A two-dimensional donor in a disc with a magnetic field and a flux line: hypervirial bounds

In effective atomic units, H = ½(−i∇ + A)² − 1/r acts in the 2D continuum region r < 1.5, with ψ = 0 at r = 1.5. The vector potential A_φ = r + (1/3)/r describes a uniform field B = 2 and a line of 1/3 flux quanta at the centre. States go as e^(imφ). The wave function is regular at r = 0. Use moments of the density to locate E, the lowest level with m = −2, and its force on the wall at r = R = 1.5, meaning −∂E/∂R at fixed potential. Levels are counted within that sector.

Bounds, including intermediate ones, are rounded outwards (lower ones down, upper ones up), and the e at which the search starts is rounded down. Gaps come from the printed numbers.

Here ½(m/r + A_φ)² = (25/18)/r² − 5/3 + ½r², so the kinetic energy has angular momentum 5/3. With r = 1.5x and e = 4.5E, u = √r × (radial function) obeys −u″ + Qu = eu, where Q = (91/36)/x² − 3/x − 15/2 + (81/16)x². Let ∫u² dx = 1 and w = u′(1)². For g(0) = 0, the commutator with g∂ + ∂g gives ⟨Dg⟩ = g(1)w, where Dg = ½g‴ + 2(e − Q)g′ − Q′g. So
  g = x: w = 2e + 3⟨1/x⟩ + 15 − (81/4)⟨x²⟩
  g = x²: w = 4e⟨x⟩ − (91/18)⟨1/x⟩ + 9 + 30⟨x⟩ − (243/8)⟨x³⟩
  g = x³: w = 6e⟨x²⟩ − 64/9 + 15⟨x⟩ + 45⟨x²⟩ − (81/2)⟨x⁴⟩
  g = x⁴: w = 8e⟨x³⟩ − (19/6)⟨x⟩ + 21⟨x²⟩ + 60⟨x³⟩ − (405/8)⟨x⁵⟩
  g = x⁵: w = 10e⟨x⁴⟩ + (88/9)⟨x²⟩ + 27⟨x³⟩ + 75⟨x⁴⟩ − (243/4)⟨x⁶⟩
  g = x⁶: w = 12e⟨x⁵⟩ + (625/18)⟨x³⟩ + 33⟨x⁴⟩ + 90⟨x⁵⟩ − (567/8)⟨x⁷⟩
  g = x⁷: w = 14e⟨x⁶⟩ + (224/3)⟨x⁴⟩ + 39⟨x⁵⟩ + 105⟨x⁶⟩ − 81⟨x⁸⟩
  g = x⁸: w = 16e⟨x⁷⟩ + (2387/18)⟨x⁵⟩ + 45⟨x⁶⟩ + 120⟨x⁷⟩ − (729/8)⟨x⁹⟩
If Dg > 0 inside and g(1) ≤ 0, the two sides have opposite signs, so no level has that e. Dg is linear in e, so checking two energies excludes all between. The windows below are placed knowing the levels, from local-energy bounds.

The terms −5/3 + ½r² are at least −5/3. Removing the wall at r = 1.5 lowers every level, to the Coulomb level n = 5/3 + 1/2 = 13/6, so E ≥ −1²/(2·(13/6)²) − 5/3 ≥ −1.774. The search therefore starts at e = −8.

g = 3x − 7x² + 4x³ has g(1) = 0 and
  x·Dg = e(6x − 28x² + 24x³) + 799/18 − (418/9)x − 150x² + (477/4)x³ + (1701/8)x⁴ − 162x⁵.
At e = −8 that is 799/18 − (850/9)x + 74x² − (291/4)x³ + (1701/8)x⁴ − 162x⁵, whose coefficients of x^j(1 − x)^(5 − j) are 799/18, 255/2, 1261/9, 953/36, 3199/24, 131/72.
At e = 1 that is 799/18 − (364/9)x − 178x² + (573/4)x³ + (1701/8)x⁴ − 162x⁵, which stays above 1.3 on 0 < x < 1, coming closest near x = 0.65.
This excludes −8 ≤ e ≤ 1.

g = x − 2x² + 17x³ − 50x⁴ + 50x⁵ − 16x⁶ has g(1) = 0 and
  x·Dg = e(2x − 8x² + 102x³ − 400x⁴ + 500x⁵ − 192x⁶) + 118/9 − (1115/9)x + (1060/3)x² + (6611/36)x³ − (77213/36)x⁴ + (5067/2)x⁵ + (4365/4)x⁶ − (6075/2)x⁷ + 1134x⁸.
At e = 1 that is 118/9 − (1097/9)x + (1036/3)x² + (10283/36)x³ − (91613/36)x⁴ + (6067/2)x⁵ + (3597/4)x⁶ − (6075/2)x⁷ + 1134x⁸, which stays above 1.6 on 0 < x < 1, coming closest near x = 0.22.
At e = 6 that is 118/9 − (1007/9)x + (916/3)x² + (28643/36)x³ − (163613/36)x⁴ + (11067/2)x⁵ − (243/4)x⁶ − (6075/2)x⁷ + 1134x⁸, which stays above 0.17 on 0 < x < 1, coming closest near x = 0.59.
This excludes 1 ≤ e ≤ 6.

g = x − x² + 32x³ − 588x⁴ + 2214x⁵ − 3400x⁶ + 2350x⁷ − 608x⁸ has g(1) = 0 and
  x·Dg = e(2x − 4x² + 192x³ − 4704x⁴ + 22140x⁵ − 40800x⁶ + 32900x⁷ − 9728x⁸) + 145/18 − (1994/9)x + 2312x² + (42879/4)x³ − (6733957/72)x⁴ + (684062/3)x⁵ − (4773781/18)x⁶ + (169779/2)x⁷ + 168015x⁸ − 190350x⁹ + 55404x¹⁰.
At e = 21 that is 145/18 − (1616/9)x + 2228x² + (59007/4)x³ − (13846405/72)x⁴ + (2078882/3)x⁵ − (20196181/18)x⁶ + (1551579/2)x⁷ − 36273x⁸ − 190350x⁹ + 55404x¹⁰, which stays above 1.2 on 0 < x < 1, coming closest near x = 0.73.
At e = 29 that is 145/18 − (1472/9)x + 2196x² + (65151/4)x³ − (16555909/72)x⁴ + (2610242/3)x⁵ − (26071381/18)x⁶ + (2077979/2)x⁷ − 114097x⁸ − 190350x⁹ + 55404x¹⁰, which stays above 2.1 on 0 < x < 1, coming closest near x = 1.
This excludes 21 ≤ e ≤ 29.

Local-energy bounds show that the lowest level is the only one between e = 6 and 21, with the next Δ ≈ 39.6 higher. For each degree of g, linear programs extend chains of excluded windows inwards from those two values until the steps become small, each aimed part of the way to the known level and checked exactly. On what is left, any g with g(1) = 1 puts w between the extremes of Dg.
degree | new windows | e ≥ | e ≤ | gap/Δ | w ≥ | w ≤ | seconds
4 | 0 | 6 | 21 | 0.38 | 25 | 57 | 0.07
6 | 3 | 7 | 21 | 0.35 | 27 | 56 | 0.1
8 | 13 | 10.5 | 12.2 | 0.043 | 34.3 | 37.7 | 0.3
10 | 13 | 10.96 | 11.11 | 0.0038 | 35.21 | 35.51 | 0.4
12 | 12 | 11.047 | 11.060 | 3.3e-4 | 35.387 | 35.411 | 0.6
14 | 24 | 11.05178 | 11.05202 | 6.1e-6 | 35.39565 | 35.39614 | 1
The best of these give 2.455951 ≤ E ≤ 2.456005, and the force w/(2R³) = w/6.75 lies between 5.243800 and 5.243873.

The eigenfunction has e ≈ 11.05, ⟨1/x⟩ ≈ 1.884, ⟨x⟩ ≈ 0.5822 and ⟨x²⟩ ≈ 0.3635 (uncertified), so the first relation reads w ≈ 22.10 + 5.65 + 15.00 − 7.36 ≈ 35.4.